Building a superpotential for a sum of two powers, one function at a time

In the continuum in three dimensions, H = −∇² + V(r) (ħ = 1, mass ½), with V(r) = r^(3/2) + 0.2√r. Bound the lowest level E with ℓ = 0 and with ℓ = 1 by factorizing H. Errors are relative to the kinetic energy.

Bounds are rounded outwards (lower ones down, upper ones up). Errors come from the printed numbers, unless stated otherwise.

For ℓ = 0 and any φ(r), let A = d/dr − 1/r + φ. On reduced radial functions H = A†A + L, where L = V + φ′ + 2φ/r − φ², so E ≥ inf L (Barta), as A†A ≥ 0. If the solution of Au = 0 has a finite norm and energy, it gives the upper bound ⟨L⟩. Maximizing inf L is a convex problem. Of 34 candidate terms, each step adds the one that does best and can be rounded and proved in interval arithmetic, with near ties going to the shorter formula. A few of the others, picked by rank, are compared with it, using unrounded and uncertified optima. The tables give each step's bounds, L at a few radii, and the time to round and prove the lower bound. Errors are measured from the middle of the node count's interval.

1. Alone, r^(3/4) leaves an error of 9.1%. Using r e^(−0.2r) instead would make it 1.1 times as large, and using r/√(4 + r²) instead would make it 1.4 times as large. With φ = 0.9r^(3/4), L = 2.475/r^(1/4) + 0.2√r + 0.19r^(3/2) ≥ 2.82, tightest at r ≈ 1.4. Here u = r exp(−18r^(7/4)/35).
2. Adding r/√(25 + r²) removes 92% of the error. That gain would be 87% as large with r/(1 + r²), under 1% with √(5 + r) and under 1% with 1/r. With φ = 0.33r^(3/4) + 2.64r/√(25 + r²), L = 0.9075/r^(1/4) + 0.2√r + 0.8911r^(3/2) + 7.92/√(25 + r²) − 1.7424r^(7/4)/√(25 + r²) − 6.9696r²/(25 + r²) − 2.64r²/(25 + r²)^(3/2) ≥ 2.9197, tightest at r ≈ 0.79 and 1.9. Here u = r exp(−33r^(7/4)/175 − 2.64√(25 + r²)).
3. Adding r/√(0.04 + r²) removes 69% of the error. That gain would be 83% as large with r e^(−5r), under 1% with e^(−r) and under 1% with 1/r. With φ = 0.62r^(3/4) + 1.527r/√(25 + r²) − 0.0761r/√(0.04 + r²), φ′ = 0.465/r^(1/4) + 38.175/(25 + r²)^(3/2) − 0.3805/(1 + 25r²)^(3/2) and L ≥ 2.9254, tightest at r ≈ 1.7.
4. Adding r e^(−0.04r²) removes 48% of the error. That gain would be 91% as large with r e^(−r). With φ = 0.68r^(3/4) + 1.54r/√(25 + r²) − 0.0872r/√(0.04 + r²) − 0.05284r e^(−0.04r²), φ′ = 0.51/r^(1/4) + 38.5/(25 + r²)^(3/2) − 0.436/(1 + 25r²)^(3/2) + 0.0021136(2r² − 25)e^(−0.04r²) and L ≥ 2.9266, tightest at r ≈ 0.98 and 2.0.
5. Adding r e^(−0.5r) removes 69% of the error. That gain would be 99% as large with r/(4 + r²). With φ = 0.35r^(3/4) + 3.55r/√(25 + r²) − 0.0424r/√(0.04 + r²) − 0.2461r e^(−0.04r²) + 0.12737r e^(−0.5r), φ′ = 0.2625/r^(1/4) + 88.75/(25 + r²)^(3/2) − 0.212/(1 + 25r²)^(3/2) + 0.009844(2r² − 25)e^(−0.04r²) + 0.063685(2 − r)e^(−0.5r) and L ≥ 2.9275, tightest at r ≈ 0.88, 1.8 and 4.3.

A validated node count gives 2.92790442 < E < 2.92790443, with a kinetic energy near 1.19.
step | lower | error | upper | error | L(0.2) | L(0.69) | L(1.2) | L(1.8) | L(3) | time
1 | 2.82 | 9.1% | 2.9308 | 0.24% | 3.81 | 2.99 | 2.83 | 2.86 | 3.21 | 9 ms
2 | 2.9197 | 0.69% | 2.927961 | 0.0048% | 3.076 | 2.9214 | 2.9240 | 2.9204 | 3.0163 | 30 ms
3 | 2.9254 | 0.21% | 2.927928 | 0.0020% | 2.9337 | 2.9258 | 2.9262 | 2.9256 | 2.9965 | 80 ms
4 | 2.9266 | 0.11% | 2.9279065 | 0.00017% | 2.9320 | 2.9280 | 2.9269 | 2.9269 | 2.9436 | 0.3 s
5 | 2.9275 | 0.034% | 2.92790467 | 0.000021% | 2.93216 | 2.92766 | 2.92762 | 2.92751 | 2.93036 | 0.1 s

Refitting without one term multiplies the final unrounded error by 3.9 (r^(3/4)), 5.2 (r/√(25 + r²)), 3.2 (r/√(0.04 + r²)), 3.9 (r e^(−0.04r²)) and 3.3 (r e^(−0.5r)). At step 5 the dual optimum (uncertified), the lowest-energy distribution that these terms can't rule out, puts probabilities 0.051, 0.502, 0.443 and 0.004 at r ≈ 0.288, 0.853, 1.81 and 4.25. Its ⟨r⟩ ≈ 1.26 and ⟨V⟩ ≈ 1.74 compare with the true 1.26 and 1.74.

For ℓ = 1, L = V + φ′ + 4φ/r − φ².

1. Alone, r^(3/4) leaves an error of 4.9%. Using r/(25 + r²) instead would make it 1.4 times as large, and using r e^(−0.04r²) instead would make it 1.6 times as large. With φ = 0.88r^(3/4), L = 4.18/r^(1/4) + 0.2√r + 0.2256r^(3/2) ≥ 4.421, tightest at r ≈ 1.7. Here u = r² exp(−88r^(7/4)/175).
2. Adding r/(1 + r²) removes 92% of the error. That gain would be about as large with r e^(−r). With φ = 0.953r^(3/4) − 0.28r/(1 + r²), L = 4.52675/r^(1/4) + 0.2√r + 0.091791r^(3/2) − 1.4/(1 + r²) + 0.53368r^(7/4)/(1 + r²) + 0.4816r²/(1 + r²)² ≥ 4.5046, tightest at r ≈ 2.1. Here u = r² (1 + r²)^(0.14) exp(−953r^(7/4)/1750).
3. Adding r/√(0.25 + r²) removes 53% of the error. That gain would be 91% as large with r e^(−4r²). With φ = r^(3/4) − 0.1r/(1 + r²) − 0.1554r/√(0.25 + r²), L = 4.75/r^(1/4) + 0.2√r − 0.777/√(0.25 + r²) + 0.3108r^(7/4)/√(0.25 + r²) − 0.02414916r²/(0.25 + r²) − 0.5/(1 + r²) + 0.2r^(7/4)/(1 + r²) + 0.1554r²/(0.25 + r²)^(3/2) − 0.03108r²/((1 + r²)√(0.25 + r²)) + 0.19r²/(1 + r²)² ≥ 4.5083, tightest at r ≈ 0.97 and 2.1.

A validated node count gives 4.5115896 < E < 4.5115897, with a kinetic energy near 1.86.
step | lower | error | upper | error | L(0.5) | L(1.1) | L(1.7) | L(2.3) | L(3) | time
1 | 4.421 | 4.9% | 4.5142 | 0.14% | 5.192 | 4.552 | 4.422 | 4.484 | 4.695 | 7 ms
2 | 4.5046 | 0.38% | 4.511630 | 0.0022% | 4.641 | 4.5070 | 4.5079 | 4.5056 | 4.5313 | 30 ms
3 | 4.5083 | 0.18% | 4.511603 | 0.00072% | 4.5890 | 4.5090 | 4.5094 | 4.5089 | 4.5199 | 70 ms

These factorizations alone put the excitation energy between 1.5803 and 1.5842.